Orientation of HCCCN in 20 kV/cm

Treat HCCCN as a rigid linear rotor with B = 4.516 GHz. A static field of 20 kV/cm acts on its dipole of 3.91 D (B3LYP/def2-SVPD). The coupling is 0.5034 GHz per D·kV/cm. In units of B, rounded, with constants dropped and nuclear spin ignored,

H = J² − 8.72 cos θ,

where θ is the angle between axis and field. The angular momentum J has projection M = 1 on the field. Bound the lowest energy E in this sector, and its ⟨cos θ⟩. All claims are about this model, not about experiment.

Bounds, including derived ones and the tabulated min U and max U, are rounded outwards (lower ones down, upper ones up). Slacks come from the printed numbers.

Put c = cos θ and write the state's θ dependence as (1 − c²)^(1/2)f(c). Then H takes f to −(1 − c²)f″ + 4cf′ + (2 − 8.72c)f. Dropping the derivatives gives E ≥ −6.72, from c = 1. The field-free state f = 1 has ⟨c⟩ = 0 and ⟨c²⟩ = 0.2, so E ≤ 2.000.

For f = exp(∫W dc) the local energy is

U = 2 − 8.72c + 4cW − (1 − c²)(W′ + W²),

and Barta's inequalities put E between its least and greatest values on [−1, 1]. The least is concave in W, so finding a good polynomial W is a convex problem.

W = 1.54 gives U = −0.3716 − 2.56c + 2.3716c², with minimum −1.062 at c = 0.54.

W = 1.745 − 0.284c gives U ≈ −0.76103 − 0.74884c + 1.54437c² − 0.99116c³ + 0.08066c⁴, with minima −0.8754 at c = 0.37 and −0.8760 at c = 1.

W = 1.8136 − 0.454c + 0.118c² gives U ≈ −0.835145 − 0.054851c + 0.385019c² − 0.831605c³ + 0.620202c⁴ − 0.107144c⁵ + 0.013924c⁶, with minima −0.83755 at c = 0.1 and −0.83759 at c = 0.71.

In the table, Ritz's upper bound uses a polynomial f of one degree more than W. Degree 25 gives E ≤ −0.83000109, which is 2.83 below the field-free state's energy. Slack is the distance from min U up to that bound, relative to 2.83. The moments are those of the dual optimum, an uncertified distribution on the lowest points of U.

degree of W | min U | slack | max U | Ritz | ⟨c⟩ | ⟨c²⟩ | time
0 | −1.07 | 8.5% | 4.6 | −0.38 | 0.543 | 0.295 | 40 ms
1 | −0.876 | 1.6% | 2.7 | −0.796 | 0.529 | 0.355 | 60 ms
2 | −0.8376 | 0.27% | 1.2 | −0.8289 | 0.527 | 0.365 | 80 ms
3 | −0.8323 | 0.081% | 0.5 | −0.829985 | 0.526 | 0.366 | 100 ms
5 | −0.83020 | 0.0070% | −0.38 | −0.83000109 | 0.526 | 0.367 | 200 ms
7 | −0.830021 | 0.00070% | −0.70 | −0.83000109 | 0.526 | 0.367 | 200 ms
10 | −0.83000180 | 2.5×10⁻⁵% | −0.815 | −0.83000109 | 0.526 | 0.367 | 500 ms

The state of degree 25 has ⟨c⟩ = 0.526 and ⟨c²⟩ = 0.367. Altogether −0.83000180 ≤ E ≤ −0.83000109, or about −3.748 GHz for HCCCN. Barta's lower bound is closer than Ritz's upper one at degree 0. The constant W = 8.72/4 would make U flat, and the bound exact, if the cos²θ coupling were W² ≈ 4.75 in place of 0.

E is concave in the coupling x = 8.72 of cos θ, with slope −⟨cos θ⟩. Lower bounds on either side (each from its own W), with the Ritz bound at x (rounded up), therefore enclose the slope. W of degree 0 gives E ≥ 0.42 at x = 5.72 and E ≥ −2.79 at 11.72, so (0.42 + 0.83)/3 ≤ ⟨cos θ⟩ ≤ (−0.83 + 2.79)/3, or 0.41 ≤ ⟨cos θ⟩ ≤ 0.66. W of degree 1 gives E ≥ 0.57 at x = 5.72 and E ≥ −2.56 at 11.72, so (0.57 + 0.83)/3 ≤ ⟨cos θ⟩ ≤ (−0.83 + 2.56)/3, or 0.46 ≤ ⟨cos θ⟩ ≤ 0.58. W of degree 10 gives E ≥ −0.8247416 at x = 8.71 and E ≥ −0.8352647 at 8.73, so (−0.8247416 + 0.830001)/0.01 ≤ ⟨cos θ⟩ ≤ (−0.830001 + 0.8352647)/0.01, or 0.52594 ≤ ⟨cos θ⟩ ≤ 0.52637. The mean dipole of HCCCN along the field is between 2.0564 and 2.0582 D.

Gaps and ratios use the printed bounds unless stated. Intermediate decimals and uncertified values are each rounded from full precision. The final lower bound is the table's at degree 10.